From density inequalities to an energy bound: Ta⁹⁺

The tantalum ion Ta⁹⁺ has 64 electrons and a fixed nucleus, with H = Σᵢ(−½∇ᵢ² − 73/rᵢ) + W (continuum, nonrelativistic, atomic units), where W sums 1/rᵢⱼ over 2016 pairs. A state with density ρ has kinetic energy T ≥ K∫ρ^(5/3) with K = 2.235 (Lieb–Thirring, with Frank, Hundertmark, Jex and Nam's constant), and ⟨W⟩ ≥ D(ρ) − C∫ρ^(4/3) with C = 1.68 (Lieb–Oxford), where D is the Hartree energy. Use them to bound Ta⁹⁺'s lowest energy E.

Bounds are rounded outwards (lower ones down, upper ones up). Gaps and percentages come from the printed numbers.

The Hartree–Fock determinant [Kr] 4d¹⁰ 4f¹⁴ 5s² 5p² ³P gives E ≤ −14776. It has T = 14777 against K∫ρ^(5/3) = 10948, and a repulsion 292 below its Hartree energy against the allowance C∫ρ^(4/3) = 638 (ρ spherically averaged). So Lieb–Thirring gives away 3829, or 26% of T, and Lieb–Oxford 346.

Without W, Lieb–Thirring gives E ≥ −1.471 × 73² × 64^(1/3) ≥ −31356, where the exact shells give −73²(2/2 + 8/8 + 18/18 + 32/32 + 4/50) ≥ −21743. To keep W, use D(ρ) ≥ ∫Vρ − D(σ), which drops D(ρ − σ) ≥ 0. Here σ is a sum of Gaussians of charges q and radii a, with the potential V = Σq erf(r/a)/r. Then E ≥ 64μ − D(σ) + ∫min[Kρ^(5/3) − Cρ^(4/3) − (73/r − V + μ)ρ], minimized over ρ at each point. With (q, a) = (1.4, 0.0094), (8.2, 0.045), (23, 0.15), (30.8, 0.43) and μ = −8.3, E ≥ −22812. That is still 1069 below the bare shells.

Instead, apply Lieb–Thirring only to a share ε of T, just to tame the concave term, and keep the rest exact. As f(ρ) = εKρ^(5/3) − Cρ^(4/3) ≥ −C²ρ/(4εK), that costs about εT + 64C²/(4εK) = 14777ε + 20.2/ε, which suggests ε ≈ 0.037. The full bound is best at ε = 0.036, which leaves 64 electrons in h = −0.482∇² − 73/r + V − C²/(0.144K), a shift of about 8.77. Then (q, a) = (1.3, 0.012), (5, 0.047), (16, 0.13), (30.6, 0.4), (10.9, 0.85) gives D(σ) ≤ 5602.51 (the unrounded sum of self-energies near 56.2, 212, 786, 934, 55.8 and cross terms near 151, 180, 112, 18.8, 653, 429, 72.2, 1314, 229, 401) and, per electron, the lower bounds 1s² −2351.26, 2s² −393.73, 2p⁶ −376.99, 3s² −99.71, 3p⁶ −92.09, 3d¹⁰ −77.87, 4s² −30.42, 4p⁶ −27.32, 4d¹⁰ −21.72, 5s² −15.45, 4f¹⁴ −14.59, 5p² −14.49, so E ≥ −9988.68 − 5602.51 ≥ −15592.

A better line under f is a tangent to its convex envelope g, taken at the local value of σ: f(ρ) ≥ g(σ) + g′(σ)(ρ − σ). For ε = 0.053, g = f above ρ = (C/(2εK))³ = 357, where the determinant has about 17 electrons. Now h = −0.4735∇² − 73/r + V + g′(σ), with (q, a) = (0.17, 0.0062), (1.2, 0.014), (5.7, 0.05), (16.5, 0.14), (31.3, 0.41), (9.2, 0.9). The tables give its terms at a few radii (adding V's parts as rounded), and then its filled levels beside the unscreened ones.

r | σ | V | g′(σ)
0.01 | 65700 | 17 + 83 + 127 + 133 + 86 + 12 = 458 | 231
0.03 | 7620 | 6 + 40 + 115 + 131 + 86 + 12 = 390 | 32.4
0.1 | 877 | 2 + 12 + 57 + 113 + 84 + 11 = 279 | −3.35
0.3 | 60.7 | 0.6 + 4.0 + 19.0 + 54.9 + 73.0 + 11.1 = 162.6 | −5.96
1 | 0.872 | 0.2 + 1.2 + 5.7 + 16.5 + 31.3 + 8.1 = 63.0 | −5.96
3 | under 0.001 | 0.06 + 0.40 + 1.90 + 5.50 + 10.43 + 3.07 = 21.36 | −5.96

subshell | electrons | −73²/(1.894n²) | determinant's orbital energy | level ≥
1s | 2 | −2814 | −2302 | −2251.17
2s | 2 | −703 | −387 | −380.61
2p | 6 | −703 | −370 | −366.07
3s | 2 | −313 | −93.8 | −94.60
3p | 6 | −313 | −86.1 | −87.79
3d | 10 | −313 | −71.9 | −74.97
4s | 2 | −176 | −23.8 | −26.83
4p | 6 | −176 | −20.5 | −23.93
4d | 10 | −176 | −14.6 | −18.59
5s | 2 | −113 | −7.21 | −12.41
5p | 6 | −113 | −6.31 | −11.50
4f | 10 | −176 | −6.90 | −11.49

With D(σ) ≤ 5697.84 (the unrounded sum of self-energies near 1.86, 41.0, 259, 776, 953, 37.5 and cross terms near 15.0, 21.7, 22.6, 14.6, 1.96, 149, 159, 103, 13.8, 714, 487, 65.6, 1345, 188, 329) and ∫[σg′(σ) − g(σ)] ≤ 222.42, E ≥ −9517.48 − 5697.84 − 222.42 ≥ −15438. Other shares, with σ refitted, give:

ε | constant shift: E ≥ | tangent: E ≥ | gain
0.01 | −16656 | −16654 | 2
0.03 | −15611 | −15538 | 73
0.1 | −16301 | −15555 | 746
0.2 | −18212 | −15971 | 2241

Evaluating each step in the determinant splits the gap (uncertified):

step | constant, ε = 0.036 | tangent, ε = 0.053
Lieb–Oxford | 346 | 346
Lieb–Thirring on εT | 138 | 203
replacing f by a line | 317 | 103
D(ρ − σ) | 2 | 2
the rest (orbital relaxation, mesh and rounding) | 13 | 8

The pointwise, constant and tangent bounds miss the determinant by 54%, 5.5% and 4.5% of its energy. In the last, Lieb–Oxford causes 52% of the gap. The bound −15438 closes 90% of the bare shells' gap. Onsager's smearing, which needs no share of T, gives the best bound, E ≥ −15058. The pointwise, constant and tangent bounds took 0.5, 2 and 11 seconds, but the constant one started from the σ of Onsager's bound, which took 7.